Yb⁵⁺ with a weaker or stronger exclusion principle

The ytterbium ion Yb⁵⁺ has 65 electrons and a fixed nucleus, with H = Σᵢ(−½∇ᵢ² − 70/rᵢ) + W (continuum, nonrelativistic, atomic units), where W sums 1/rᵢⱼ over 2080 pairs. Suppose that the electrons were fermions with g spin states: g = 2 is the real case, and g = 65 has the same lowest energy as bosons. Bound the lowest energy E(g) for g = 1, 2, 3, 4, 12 and 65.

Bounds on energies and on their ratios are rounded outwards (lower ones down, upper ones up). Gaps and percentages come from the printed numbers.

Without W, shell n holds gn² particles at −2450/n²:

g | shell populations | Σ 1/(2n²) | E(g) ≥
1 | 1, 4, 9, 16, 25, 10 | 95/36 | −12931
2 | 2, 8, 18, 32, 5 | 41/10 | −20090
3 | 3, 12, 27, 23 | 167/32 | −25572
4 | 4, 16, 36, 9 | 201/32 | −30779
12 | 12, 48, 5 | 221/18 | −60162
65 | 65 | 65/2 | −159250

Smearing the 65 electrons to Gaussians of width s lowers their repulsion, and their difference from a screening charge (charges q shaped like exp(−r²/a²)) has a positive Coulomb energy. Dropping that square gives Onsager's inequality W ≥ Σᵢu(rᵢ) − D, with u(r) = maxₛ[Σq erf(r/√(a² + s²))/r − 1/(√(2π)s)] and D = ΣΣqq′/√(π(a² + a′²)). That leaves independent electrons, whose lowest levels we add up. This holds for every g, with g(2l + 1) places in each level of −½∇² − 70/r + u.

For g = 1, (q, a) = (3.4, 0.046), (12, 0.16), (25.2, 0.46), (24, 1.2) gives D ≤ 3263.96 and, per electron, the lower bounds 1s −2230.10, 2s −425.19, 2p³ −418.06, 3s −124.51, 3p³ −120.35, 3d⁵ −112.19, 4s −39.75, 4p³ −37.49, 4d⁵ −33.08, 4f⁷ −26.74, 5s −12.39, 5p³ −11.26, 5d⁵ −9.09, 5f⁷ −6.07, 6s −3.97, 6p³ −3.50, 6d⁵ −2.66, 5g⁹ −2.47, 7s −1.76, so E(1) ≥ −5646.65 − 3263.96 ≥ −8911. Hartree–Fock for 1s 2s 2p³ 3s 3p³ 3d⁵ 4s 4p³ 4d⁵ 4f⁷ 5s 5p³ 5d⁵ 5f⁷ 5g⁹ 6s 6p³ 6d⁵ 7s gives E(1) ≤ −8785.

For g = 2, (q, a) = (3.6, 0.03), (14.3, 0.11), (26.1, 0.34), (20.4, 0.76) gives D ≤ 5189.56 (the unrounded sum of self-energies near 172, 742, 799, 218 and cross terms near 509, 311, 109, 1179, 429, 722) and, per electron, the lower bounds 1s² −2110.98, 2s² −348.10, 2p⁶ −334.25, 3s² −81.17, 3p⁶ −74.58, 3d¹⁰ −61.92, 4s² −18.26, 4p⁶ −15.50, 4d¹⁰ −10.41, 5s² −4.66, 4f¹⁴ −3.84, 5p³ −3.83, so E(2) ≥ −8460.87 − 5189.56 ≥ −13651. Hartree–Fock for [Xe] 4f¹¹ gives E(2) ≤ −13385.

For g = 3, (q, a) = (2.4, 0.019), (9.6, 0.062), (26.6, 0.19), (25.8, 0.6) gives D ≤ 6672.24 and, per electron, the lower bounds 1s³ −2019.92, 2s³ −297.45, 2p⁹ −278.16, 3s³ −58.41, 3p⁹ −50.50, 3d¹⁵ −35.66, 4s³ −11.79, 4p⁹ −9.20, 4d¹¹ −4.94, so E(3) ≥ −10792.69 − 6672.24 ≥ −17465. Hartree–Fock for 1s³ 2s³ 2p⁹ 3s³ 3p⁹ 3d¹⁵ 4s³ 4p⁹ 4d¹¹ gives E(3) ≤ −17080.

For g = 4, (q, a) = (3.3, 0.018), (13.2, 0.065), (33.8, 0.22), (14.2, 0.61) gives D ≤ 8274.43 and, per electron, the lower bounds 1s⁴ −1937.13, 2s⁴ −254.71, 2p¹² −230.91, 3s⁴ −39.45, 3p¹² −31.03, 3d²⁰ −15.84, 4s⁴ −7.37, 4p⁵ −5.40, so E(4) ≥ −12441.72 − 8274.43 ≥ −20717. Hartree–Fock for 1s⁴ 2s⁴ 2p¹² 3s⁴ 3p¹² 3d²⁰ 4s⁴ 4p⁵ gives E(4) ≤ −20213.

For g = 12, (q, a) = (5.7, 0.013), (7.3, 0.031), (39, 0.098), (12.2, 0.28) gives D ≤ 17592.62 and, per electron, the lower bounds 1s¹² −1520.09, 2s¹² −91.42, 2p³⁶ −51.76, 3s⁵ −9.65, so E(12) ≥ −21249.73 − 17592.62 ≥ −38843. Hartree–Fock for 1s¹² 2s¹² 2p³⁶ 3s⁵ gives E(12) ≤ −37591.

For g = 65, (q, a) = (2.9, 0.0074), (16.4, 0.015), (31.5, 0.028), (14.1, 0.055) gives D ≤ 61833.90 (the unrounded sum of self-energies near 453, 7153, 14138, 1442 and cross terms near 3209, 3559, 831, 18351, 4577, 8120) and, per electron, the lower bounds 1s⁶⁵ −398.43, so E(65) ≥ −25897.95 − 61833.90 ≥ −87732. Hartree–Fock for 1s⁶⁵ gives E(65) ≤ −83244. By hand, 65 copies of exp(−ζr) with ζ = 70 − 5 × 64/16 = 50 give −65ζ²/2 ≤ −81250.

Each gap, split by evaluating the steps in the determinant, against its exchange and self-interaction energy X (uncertified):

g | gap | gap/upper bound's size | smearing loss | dropped square | the rest | X | gap/X
1 | 126 | 1.4% | 46 | 78 | 2 | 218 | 0.58
2 | 266 | 2.0% | 114 | 149 | 3 | 274 | 0.97
3 | 385 | 2.3% | 172 | 210 | 3 | 315 | 1.2
4 | 504 | 2.5% | 223 | 276 | 5 | 350 | 1.4
12 | 1252 | 3.3% | 530 | 710 | 12 | 516 | 2.4
65 | 4488 | 5.4% | 1722 | 2721 | 45 | 947 | 4.7

Thomas–Fermi theory would make E proportional to g^(2/3), which ratios of the bounds can test.

g | (g/2)^(2/3) | E(g)/E(2), certified | that scaling is
1 | 0.630 | 0.643 to 0.666 | too small
3 | 1.310 | 1.251 to 1.305 | too large
4 | 1.587 | 1.480 to 1.548 | too large
12 | 3.302 | 2.753 to 2.902 | too large
65 | 10.184 | 6.098 to 6.555 | too large

So the exclusion principle costs Yb⁵⁺ between 69593 and 74347 hartree.